Bosons at fillings 1/2, 3 and 20 of graphene's N = 1 Landau level, above a metal gate

Spinless bosons on the infinite plane are confined to graphene's N = 1 Landau level, with ν particles per flux quantum. Lengths are in magnetic lengths. A metal plane at distance 4 gives each charge an opposite image. The pair potential is v(r) = 1/r − 1/√(r² + 64), with transform v̂(k) = 2π(1 − exp(−8k))/k. The level's form factor is F = 1 − (1/4)x, with x = k². We bound ε, the least interaction energy per particle less the uniform mean field, in this projected model.

Bounds are rounded outwards: lower ones and their terms down, and upper ones (the trial states' energies) up. Gaps and percentages come from the printed numbers.

The guiding centres Rⱼ have a structure factor s = ⟨|Σⱼ exp(ik·Rⱼ)|²⟩/N ≥ 0, averaged over angles and without the mean density's peak. Write x = k² and [f] = ∫s f exp(−x/2) dx. A particle has on average aₘ = 2ν − 2(−1)ᵐ + [Lₘ] ≥ 0 partners of relative angular momentum m, with Laguerre's Lₘ(x). The statistics make aₘ = 0 for odd m. With U = (1 − (1/4)x)² v̂/(4π), ε = ε₀ + [U]/2, where ε₀ = −½∫U exp(−x/2) dx = −0.3702, rounded down. Since s ≥ 0, any W ≤ U has [W] ≤ [U]. A certificate is a W whose moment the constraints bound from below. Interval arithmetic proves each inequality for all x > 0.

ν = 1/2.
W = 0.0096L₀ − 0.00264L₁ − 0.00589L₃ + 0.0021L₅ + 0.00151L₆ + 0.00072L₇ = 0.0054 − 0.00429x + 0.0411x²/2 − 0.07051x³/6 + 0.05835x⁴/24 − 0.02628x⁵/120 + 0.00655x⁶/720 − 0.00072x⁷/5040 ≤ U

x | 0.5 | 1 | 2 | 3.6 | 7 | 11.1 | 19
U | 0.5395 | 0.2812 | 0.0884 | 0.0026 | 0.1063 | 0.4728 | 1.613
W | 0.0071 | 0.0121 | 0.0175 | 0.0026 | 0.0608 | 0.4727 | 1.606

So [W] = 0.03364 − 0.0108ν + 0.0096a₀ + 0.00151a₆, and ε ≥ −0.3702 + 0.0141 = −0.3561.

ν = 3.
W = −0.0036L₁ − 0.0044L₃ + 0.0009L₅ = −0.0071 + 0.0123x − 0.0042x²/2 − 0.0046x³/6 + 0.0045x⁴/24 − 0.0009x⁵/120 ≤ U

x | 0.5 | 1 | 2 | 3.9 | 7 | 10 | 13.6
U | 0.5395 | 0.2812 | 0.0884 | 0.0002 | 0.1063 | 0.3558 | 0.7809
W | −0.0016 | 0.0025 | 0.0057 | 0.0001 | 0.0373 | 0.2642 | 0.7682

So [W] = 0.0142 + 0.0142ν, and ε ≥ −0.3702 + 0.0284 = −0.3418.

ν = 20. Use the same certificate.

So [W] = 0.0142 + 0.0142ν, and ε ≥ −0.3702 + 0.1491 = −0.2211.

From above, a condensate with one vortex in each cell of area 2π has ε = νΣU(G²) exp(−G²/2), over nonzero reciprocal vectors. The triangular lattice's first shells, of six each, have G² = 4π/√3 times 1, 3 and 4, where U = 0.1229, 2.114 and 3.632. The table sums all shells, unrounded, and its rectangular lattice is the best of 93 shapes tried.

State | ν = 1/2 | ν = 3 | ν = 20
triangular vortex lattice | 0.010 | 0.060 | 0.398
square vortex lattice | 0.009 | 0.049 | 0.323
rectangular vortex lattice, sides 1 : √2.75 | 0.005 | 0.026 | 0.170

Optimized lower bounds follow, first from the pair constraints up to a given m, and last with one group of them left out.

Constraints | ν = 1/2 | ν = 3 | ν = 20 | Time
s ≥ 0 alone | −0.371 | −0.371 | −0.371 | –
m ≤ 1 | −0.371 | −0.371 | −0.371 | 0.05 s
m ≤ 3 | −0.371 | −0.371 | −0.371 | 0.04 s
m ≤ 5 | −0.360 | −0.342 | −0.218 | 0.05 s
m ≤ 7 | −0.357 | −0.338 | −0.206 | 0.06 s
m ≤ 11 | −0.355 | −0.337 | −0.204 | 0.09 s
m ≤ 15 | −0.355 | −0.337 | −0.204 | 0.1 s
m ≤ 19 | −0.355 | −0.337 | −0.204 | 0.1 s
m ≤ 19 without the statistics' zeros | −0.369 | −0.371 | −0.371 | –
m ≤ 19 without aₘ ≥ 0 | −0.360 | −0.341 | −0.215 | –

With gaps relative to |ε₀|:
At ν = 1/2, −0.355 ≤ ε ≤ 0.005 (97%).
At ν = 3, −0.337 ≤ ε ≤ 0.026 (98%).
At ν = 20, −0.204 ≤ ε ≤ 0.170 (101%).

The first amplitudes at the relaxations' optima are uncertified, and 0 means under 0.0005.

m | 0 | 2 | 4 | 6
pseudopotential Vₘ | 0.586 | 0.262 | 0.143 | 0.101
ν = 1/2: aₘ with pair constraints | 0 | 1.58 | 5.18 | 0
in the best trial state | 1.32 | 1.89 | 3.33 | 0.34
ν = 3: aₘ with pair constraints | 6.54 | 11.04 | 22.70 | 0
in the best trial state | 7.90 | 11.33 | 20.00 | 2.02
ν = 20: aₘ with pair constraints | 51.42 | 73.84 | 141.99 | 0
in the best trial state | 52.64 | 75.57 | 133.31 | 13.46